Free energy of the repulsive lattice gas on the square lattice with second neighbours

The infinite square lattice with second neighbours has a site at each integer (x,y). Sites that differ by (1,0) or (0,1) share a bond of type 1, and those that differ by (1,−1) or (1,1) share a bond of type 2. Each site holds n = 0 or 1 particles. The Boltzmann weight has a factor (1/5)^(nᵢnⱼ) for each bond of type 1, (2/3)^(nᵢnⱼ) for each bond of type 2 and 6^nᵢ for each site. Bound κ = lim Z^(1/N), where Z sums these weights on a rectangle of N sites with free boundaries. The free energy per site is −kT ln κ.

Bounds are rounded outwards (lower ones down, upper ones up), and the gaps between them come from the printed numbers.

Let λₙ and μₙ be the growth factors of Z per row on an open strip and on a cylinder, with rows of n sites. Building Z column by column instead uses a matrix S that is symmetric, because the weights are mirror symmetric. Rayleigh's principle for S, with half of a strip as trial vector, gives κ^(n−m) ≥ λₙ/λₘ for odd m < n, and tr Sⁿ gives κⁿ ≤ μₙ for even n (Calkin–Wilf).

Each growth factor is the top eigenvalue of a transfer matrix T. Rows equivalent under spatial symmetry form one class. Entry (i, j) sums the weights of all rows of class j that can follow one of class i.

Strip of 1, on 0, 1: 5T = [5 30; 5 6], so λ₁ = (11 + √601)/10 ≈ 3.5515.
Strip of 2, on 00, 01, 11: 125T = [125 1500 900; 125 650 120; 125 200 16] maps (9, 4, 2) to (8925, 3965, 1957), so 1957/2 ≤ 125λ₂ ≤ 8925/9. Numerically, λ₂ ≈ 7.9213.
Cylinder of 2, joined both ways round, on 00, 01, 11: 5625T = [5625 67500 8100; 5625 21750 720; 5625 6000 64] maps (48, 20, 11) to (1709100, 712920, 390704), so 390704/11 ≤ 5625μ₂ ≤ 712920/20. Numerically, μ₂ ≈ 6.3343.
Strip of 3, on 000, 001, 010, 011, 101, 111: 9375T = [9375 112500 56250 135000 337500 81000; 9375 67500 37500 54000 67500 10800; 9375 75000 11250 18000 150000 7200; 9375 45000 7500 7200 30000 960; 9375 22500 25000 12000 13500 1440; 9375 15000 5000 1600 6000 128] maps (37, 16, 16, 8, 7, 4) to (6813375, 2974575, 2949675, 1458315, 1303135, 722187), so 722187/4 ≤ 9375λ₃ ≤ 1303135/7. Numerically, λ₃ ≈ 19.729.

Each eigenvalue lies between a Rayleigh quotient and the largest ratio (Tv)ᵢ/vᵢ of a positive vector (Collatz–Wielandt), and what follows uses those enclosures unrounded, or the exact values. The table skips some odd n, takes the best m, and gives the least gap so far in ln κ over the estimated entropy, Δ ≈ 0.564 per site.
n | m | κ ≥ | κ ≤ | gap/Δ | time
2 | 1 | 2.2303 | 2.5169 | 21% | <0.01 s
3 | 1 | 2.3569 | – | 12% | <0.01 s
4 | 3 | 2.4125 | 2.4326 | 1.5% | <0.01 s
5 | 3 | 2.4231 | – | 0.69% | <0.01 s
6 | 5 | 2.4278 | 2.4294 | 0.12% | <0.01 s
8 | 7 | 2.42909 | 2.42921 | 0.0088% | <0.01 s
10 | 9 | 2.4291880 | 2.4291966 | 0.00063% | 0.01 s
12 | 11 | 2.42919537 | 2.42919603 | 4.8×10⁻⁵% | 0.04 s
14 | 13 | 2.429195944 | 2.429195995 | 3.7×10⁻⁶% | 0.2 s
15 | 13 | 2.429195974 | – | 1.5×10⁻⁶% | 0.1 s

Parity matters here: λ₃/λ₂ = 2.491 exceeds κ and μ₃^(1/3) = 2.412 is below κ.

Altogether 2.429195974 ≤ κ ≤ 2.429195995, so 0.8875603277 ≤ ln κ ≤ 0.8875603364. With all weights raised to the powers 1 ∓ 0.0002, μ₁₄ gives κ ≤ 2.429038641 and κ ≤ 2.429353372. As ln κ is convex in that power, chords to κ ≥ 2.429195974 bound its slope, the mean log weight per site: 0.32384 ≤ ⟨ln w⟩ ≤ 0.32397. So the entropy has 0.56359 ≤ ln κ − ⟨ln w⟩ ≤ 0.56373.